The monomer–dimer gas on a three-dimensional net with coordination 5 and 6

The infinite net has sites A, B and C in each cell (r₁,r₂,r₃). The bonds are A–B, A–B(−1,0,0), A–C, A–C(0,0,−1), A–C(−1,0,−1), B–C, B–C(1,0,0), B–C(0,1,0) and their translates, where a bare letter means cell 0. Dimers cover bonds, no two sharing a site, with activity z = 2. Bound the pressure p = lim (ln Z)/N per site.

Bounds are rounded outwards (lower ones down, upper ones up). Gaps and percentages come from the printed numbers.

By Heilmann–Lieb the matching polynomial's roots are real, with squares x ≤ 4(6 − 1) = 20. So p is the mean of g(x) = ½ ln(1 + 2x), whose derivatives alternate in sign. By Godsil, ⟨xᵏ⟩ counts closed walks of length 2k on the tree of self-avoiding paths.

From A, the paths of 1, 2, … steps number 5, 23, 94, 392, 1612, and the closed walks of 2, 4, … steps 5, 5² + 2×4 + 3×5 = 48, 5³ + 2×5×23 + 2×4² + 3×5² + 94 = 556, then 7042 and 94022.
From B, the paths of 1, 2, … steps number 5, 23, 94, 392, 1614, and the closed walks of 2, 4, … steps 5, 5² + 2×4 + 3×5 = 48, 5³ + 2×5×23 + 2×4² + 3×5² + 94 = 556, then 7042 and 94034.
From C, the paths of 1, 2, … steps number 6, 24, 104, 424, 1746, and the closed walks of 2, 4, … steps 6, 6² + 6×4 = 60, 6³ + 2×6×24 + 6×4² + 104 = 704, then 8968 and 120140.
With two rings of 3 bonds per cell, the mean first departs from that on the tree of all non-reversing paths at k = 3: 1828/3 − 6×2/3 = 1816/3.

For k = 0, 1, …, the moments mₖ = ⟨xᵏ⟩ begin 1, 16/3, 52, 1816/3, 7684, 102732, 1422008, 60540496/3. The means of (20 − x)xᵏ begin 44/3, 164/3, 1304/3, 13268/3, 50948, 632632.

A Gauss, Radau or Lobatto rule replaces the spectrum by a few weighted nodes with the same moments up to order K, fixing none, one or both ends of x's range as nodes. The others are the roots of a polynomial that is orthogonal under the weight which vanishes at those ends. The rule integrates a Hermite interpolant of g, whose remainder has one sign, so rules with a node at 0 give lower bounds and the others upper bounds.
K = 1: Lobatto gives (11/15) g(0) + (4/15) g(20), so p ≥ 0.495.
   Gauss gives g(16/3), so p ≤ 1.229.
K = 2: Radau gives (53/117) g(0) + (64/117) g(39/4), so p ≥ 0.826.
   Radau gives (484/537) g(41/11) + (53/537) g(20) ≈ 0.9620 + 0.1833, so p ≤ 1.146.
K = 3: Lobatto gives (127/326) g(0) + 0.5706 g(326/41) + (59/1482) g(20) ≈ 0 + 0.8067 + 0.0739, so p ≥ 0.880.
   Gauss, from the roots of 53x² − 738x + 1180, gives 0.6591 g(1.843) + 0.3409 g(12.08) ≈ 0.509 + 0.550, so p ≤ 1.059.
K = 4: Radau, from the roots of 295x² − 5346x + 18641, gives 0.29339 g(0) + 0.47625 g(4.712) + 0.23036 g(13.41) ≈ 0 + 0.558 + 0.383, so p ≥ 0.941.
   Radau, from the roots of 635x² − 7707x + 9907, gives 0.5966 g(1.461) + 0.3868 g(10.68) + 0.01661 g(20) ≈ 0.408 + 0.601 + 0.031, so p ≤ 1.040.
K = 5: Lobatto, from the roots of 29721x² − 485309x + 1454297, gives 0.2654 g(0) + 0.4526 g(3.954) + 0.27500 g(12.375) + 0.007030 g(20) ≈ 0 + 0.4949 + 0.4467 + 0.0131, so p ≥ 0.954.
   Gauss, from the roots of 16407x³ − 366223x² + 1996083x − 1533884, gives 0.4790 g(0.9161) + 0.3569 g(7.168) + 0.1641 g(14.24) ≈ 0.2493 + 0.4872 + 0.2776, so p ≤ 1.015.
K = 6: Radau, from the roots of 383471x³ − 10143399x² + 75356523x − 135936156, gives 0.2160 g(0) + 0.3839 g(2.661) + 0.2778 g(9.015) + 0.1223 g(14.78) ≈ 0 + 0.354 + 0.409 + 0.209, so p ≥ 0.972.
   Radau, from the roots of 1447161x³ − 29745249x² + 145027453x − 95400676, gives 0.44383 g(0.7769) + 0.35184 g(6.292) + 0.20138 g(13.49) + 0.0029549 g(20) ≈ 0.2081 + 0.4590 + 0.3354 + 0.0055, so p ≤ 1.008.

Gaps are relative to the last row's midpoint, p ≈ 0.989, and some odd K are skipped.
K | p ≥ | p ≤ | gap/p
6 | 0.972 | 1.008 | 3.6%
7 | 0.976 | 1.000 | 2.4%
8 | 0.982 | 0.997 | 1.5%
10 | 0.9865 | 0.9924 | 0.60%
12 | 0.9880 | 0.9906 | 0.26%
These rules and 12 exact moments took 4 s. The Mayer series begins 16/3 − 52 + 7264/9 − 15368 ≈ −14608, with growing terms. Over a range of z, K = 8 gives:
z | p ≥ | p ≤
1/2 | 0.53054 | 0.53119
1 | 0.7419 | 0.7458
2 | 0.982 | 0.997
4 | 1.243 | 1.280
8 | 1.516 | 1.587
20 | 1.887 | 2.018

The covered share of the sites is ρ = ⟨zx/(1 + zx)⟩. Its derivatives in x alternate too, and the rules without the top node are Padé approximants. These are the first few.
ρ ≤ 16z/(3 + 16z) ≤ 0.9143
ρ ≥ 64z/(12 + 117z) ≥ 0.5203
ρ ≤ (848z + 3540z²)/(159 + 2214z + 3540z²) ≤ 0.8458
ρ ≥ (4720z + 39516z²)/(885 + 16038z + 55923z²) ≥ 0.6526
ρ ≤ (262512z + 3300076z² + 4601652z³)/(49221 + 1098669z + 5988249z² + 4601652z³) ≤ 0.8021
K = 12 gives 0.744 ≤ ρ ≤ 0.756. The Bethe approximation, which ignores rings, gives p ≈ 0.9914, and that lies 0.081% of p above the upper bound.